A one-dimensional cluster A₆B with contact forces

The real line holds six bosons A of mass 2 and one particle B of mass 5. H = Σpᵢ²/2mᵢ + Σgᵢⱼδ(xᵢ − xⱼ) over 21 pairs (ħ = 1), where g(AA) = −4 and g(AB) = −1. Is A₆B stable, and where is the bottom E of its spectrum?

Decimal bounds, including those on the margin of stability, are rounded outwards (lower ones down, upper ones up). Percentages come from the printed bounds.

A pair of reduced mass μ has the cusp exp(−κ|x|), with κ = −μg: κ(AA) = 4 × 1 = 4 and κ(AB) = 1 × 10/7 = 10/7. So A₂ is bound at −½ × 4 × 4 = −8 and AB is bound at −½ × 10/7 × 1 = −5/7.

Hall–Post: the internal kinetic energy is the sum of the pairs' relative ones with weights (mᵢ + mⱼ)/17, and each weight divides that pair's energy. That gives E ≥ −15 × 8/(4/17) − 6 × (5/7)/(7/17) = −25500/49 ≥ −520.4082.

Barta: E is at least the least Hψ/ψ of any positive ψ. The product ψ of the 21 cusps cancels every δ, and decays in each gap at the rate a = Σκ of the pairs spanning it. With vᵢ = −∂ᵢ ln ψ/mᵢ, the four orderings up to reflection have
ordering | a | v | Hψ/ψ = −Σ½mv² | probability
AAAAAAB | 150/7, 244/7, 282/7, 264/7, 190/7, 60/7 | −75/7, −47/7, −19/7, 9/7, 37/7, 65/7, 12/7 | −5625/49 − 2209/49 − 361/49 − 81/49 − 1369/49 − 4225/49 − 360/49 = −14230/49 | 0.5384
AAAAABA | 150/7, 244/7, 282/7, 264/7, 190/7, 150/7 | −75/7, −47/7, −19/7, 9/7, 37/7, 8/7, 75/7 | −5625/49 − 2209/49 − 361/49 − 81/49 − 1369/49 − 160/49 − 5625/49 = −15430/49 | 0.2154
AAAABAA | 150/7, 244/7, 282/7, 264/7, 244/7, 150/7 | −75/7, −47/7, −19/7, 9/7, 4/7, 47/7, 75/7 | −5625/49 − 2209/49 − 361/49 − 81/49 − 40/49 − 2209/49 − 5625/49 = −16150/49 | 0.1677
AAABAAA | 150/7, 244/7, 282/7, 282/7, 244/7, 150/7 | −75/7, −47/7, −19/7, 0, 19/7, 47/7, 75/7 | −5625/49 − 2209/49 − 361/49 − 361/49 − 2209/49 − 5625/49 = −16390/49 | 0.0785
The least value, in AAABAAA, proves E ≥ −16390/49 ≥ −334.4898. The probabilities go as 1/Πa, halved for AAABAAA with no separate mirror image, and averaging with their unrounded values gives E ≤ −2140/7 ≤ −305.7142.

The v need not be a gradient. Squaring ∂ᵢ + mᵢvᵢ proves E ≥ −max Σ½mv² whenever the separation speeds of two neighbours, before and after their exchange, add up to at least −2g: 8 for AA and 2 for AB. The optimum rounds to this, with v reversed and negated in mirror images.
ordering | v | Σ½mv²
AAAAAAB | −11.19, −7.19, −3.19, 0.81, 4.81, 8.81, 2.86 | 308.9456
AAAAABA | −10.92, −6.92, −2.92, 1.08, 5.08, 1.91, 9.86 | 308.97185
AAAABAA | −10.66, −6.66, −2.66, 1.34, 0.95, 6.12, 10.12 | 308.98745
AAABAAA | −10.39, −6.39, −2.39, 0, 2.39, 6.39, 10.39 | 308.9926
In AAAAAAB, for instance, AA has 2 × 4 = 8 and AB has −5.95 + 7.95 = 2 with AAAAABA. Hence E ≥ −308.9926.

For an upper bound, let the rate in a gap depend freely on the two groups that it separates: a = 21.3 for A–A₅B, 12.9 for B–A₆, 35.1 for A₂–A₄B, 30 for AB–A₅, 41.1 for A₃–A₃B and 39.4 for A₂B–A₄.
ordering | probability | v | Σ½mv² | contacts Σga
AAAAAAB | 0.4217 | −10.65, −6.9, −3, 0.85, 4.7, 8.55, 2.58 | 282.6 | −85.2 − 140.4 − 164.4 − 157.6 − 120 − 12.9 = −680.5
AAAAABA | 0.2554 | −10.65, −6.9, −3, 0.85, 4.7, 1.74, 10.65 | 313.8 | −85.2 − 140.4 − 164.4 − 157.6 − 30 − 21.3 = −598.9
AAAABAA | 0.2183 | −10.65, −6.9, −3, 0.85, 0.86, 6.9, 10.65 | 333.6 | −85.2 − 140.4 − 164.4 − 39.4 − 35.1 − 85.2 = −549.7
AAABAAA | 0.1046 | −10.65, −6.9, −3, 0, 3, 6.9, 10.65 | 340.1 | −85.2 − 140.4 − 41.1 − 41.1 − 140.4 − 85.2 = −533.4
The unrounded entries give E ≤ −307.9919, and sums of 3, 8 and 24 such functions, which lack in–out correlation between identical particles, give −308.0759, −308.1484 and −308.2248 (1.2 s).

Against E ≤ −308.2248, relative gaps are 69% for Hall–Post, 8.5% for Barta and 0.24% for the unrounded v, whose bound is −308.9683 (20 ms). Uncertified, the optimum's multipliers (and the trial state) give probability 0.371 (0.411) to AAAAAAB, 0.269 (0.259) to AAAAABA and 0.242 (0.223) to AAAABAA, the trial state's three likeliest orderings, while ⟨δ⟩ is 9.56 (9.54) for AA and 7.40 (7.26) for AB.

The same bound on the fragments gives thresholds of −280 for B + A₆, at least −179.9705 for A + A₅B, −1125/7 for AB + A₅, at least −100.6501 for A₂ + A₄B, at least −91.0307 for A₂B + A₄ and at least −71.0051 for A₃ + A₃B. So A₆B is stable, by at least 28.2248 and at most 28.9683, against B + A₆.